10 repelling beads joined by 9 springs into a tree

Classical beads a to j move in three dimensions. Each of the springs ab, bc, bj, cd, de, dg, di, ef, gh has the energy r²/2, and each of the 45 pairs of beads adds 1/r, r being their distance. Springs can cross. Enclose the lowest energy E₀.

Bounds are rounded outwards (lower ones down, upper ones up), the best c down, and energies in other dimensions up. Unless stated otherwise, gaps come from the printed bounds.

For any w > 0, 1/r ≥ m(w) − wr²/2 with m = (3/2)w^(1/3), and equality at w = 1/r³. Giving each pair a weight w leaves Σ m(w) plus a quadratic form in the positions, with the matrix Ω = L − L(w), where L is the springs' graph Laplacian and L(w) that of the weights. So Ω ⪰ 0 proves E₀ ≥ Σ m(w).

Equal weights. The degrees are 1, 3, 2, 4, 2, 1, 2, 1, 1, 1, and det(λ − L) = λ(λ − 1)(λ² − 3λ + 1)(λ⁶ − 14λ⁵ + 72λ⁴ − 169λ³ + 184λ² − 82λ + 10). Its lowest nonzero root, 0.18978, must cover the eigenvalue 10w of L(w), so w = 0.01897 (rounded down) and E₀ ≥ 18.00.

Paths. There are 9, 12, 11, 9, 4 pairs at graph distances D = 1, 2, 3, 4, 5. Try w = c/D³. By Cauchy–Schwarz a pair's r² is at most D times the sum of r² along a shortest path, so it loads each spring there by c/D², shared equally among such paths. The loads, divided by c, are
cd: 1 + 4/4 + 7/9 + 8/16 + 4/25 = 3.4378
bc: 1 + 3/4 + 5/9 + 8/16 + 4/25 = 2.9656
de dg: 1 + 4/4 + 5/9 + 4/16 + 2/25 = 2.8856
di: 1 + 3/4 + 3/9 + 2/16 = 2.2083
ab bj: 1 + 2/4 + 1/9 + 3/16 + 2/25 = 1.8786
ef gh: 1 + 1/4 + 3/9 + 2/16 + 2/25 = 1.7883
Loads up to 1 keep Ω ⪰ 0, so c ≈ 0.2909. The unrounded c gives m ≈ 0.9939, 0.4969, 0.3313, 0.2485, 0.1988 and E₀ ≥ 21.58. Testing Ω directly allows c = 0.3911, for 23.82.

Free weights. E is convex in the Gram matrix of the beads, so its minimum in 9 dimensions is easy to find, and its unrounded distances give the best w, here rounded down.
pairs | D | r | w | m | r in 3D
ab bj | 1 | 1.224 | 0.545 | 1.2252 | 1.22
bc | 1 | 1.526 | 0.281 | 0.9825 | 1.53
cd | 1 | 1.663 | 0.217 | 0.9014 | 1.66
de dg | 1 | 1.508 | 0.291 | 0.9940 | 1.51
di | 1 | 1.266 | 0.492 | 1.1842 | 1.27
ef gh | 1 | 1.192 | 0.59 | 1.2581 | 1.19
ac cj | 2 | 2.520 | 0.0624 | 0.5950 | 2.52
aj | 2 | 1.802 | 0.17 | 0.8309 | 1.80
bd | 2 | 3.188 | 0.0308 | 0.4702 | 3.19
ce cg | 2 | 2.745 | 0.0483 | 0.5463 | 2.75
ci | 2 | 2.332 | 0.0788 | 0.6431 | 2.33
df dh | 2 | 2.700 | 0.0508 | 0.5555 | 2.70
eg | 2 | 2.420 | 0.0705 | 0.6197 | 2.42
ei gi | 2 | 2.148 | 0.1 | 0.6962 | 2.15
ad dj | 3 | 4.116 | 0.0143 | 0.3641 | 4.11–4.13
be bg | 3 | 4.155 | 0.0139 | 0.3607 | 4.16
bi | 3 | 3.706 | 0.0196 | 0.4044 | 3.71
cf ch | 3 | 3.827 | 0.0178 | 0.3916 | 3.83
eh fg | 3 | 3.443 | 0.0244 | 0.4351 | 3.45
fi hi | 3 | 3.180 | 0.0311 | 0.4717 | 3.18
ae ag ej gj | 4 | 5.030 | 0.00785 | 0.2981 | 4.95–5.11
ai ij | 4 | 4.582 | 0.0103 | 0.3264 | 4.34–4.83
bf bh | 4 | 5.130 | 0.0074 | 0.2923 | 5.13
fh | 4 | 4.312 | 0.0124 | 0.3472 | 4.32
af ah fj hj | 5 | 5.951 | 0.00474 | 0.2520 | 5.83–6.07
Ω has the diagonal 0.173, 1.536, 1.166, 2.548, 0.846, 0.257, 0.846, 0.257, 0.127, 0.173, and exact elimination finds only the positive pivots 0.173, 0.338, 0.234, 0.577, 0.490, 0.005, 0.06, 0.0008, 0.0006. So E₀ ≥ 25.608. Weights of 14 digits (<0.01 s) give 25.6262, and with the best of 150 descents in 3D,
25.6262 ≤ E₀ ≤ 25.6290.

Relative to the upper bound, the gap is 30% with equal weights, 16% with paths, 7.1% with the best c and 0.011% with free weights. The relaxed optimum spans 4 dimensions (numerically), with Σx² = 43.8, 12.2, 2.82, 1.62 along its principal axes. The trial has Σx² = 43.9, 12.2, 4.41. Of the gap, from unrounded values, 0.1% is the quadratic form Ω, and the tangents lose 99.9%, led by the rows of ai (72.2%), af (15.5%) and ae (11.4%). The best energies found in 1D (29.9485) and in 2D (25.8367) obey the same bound.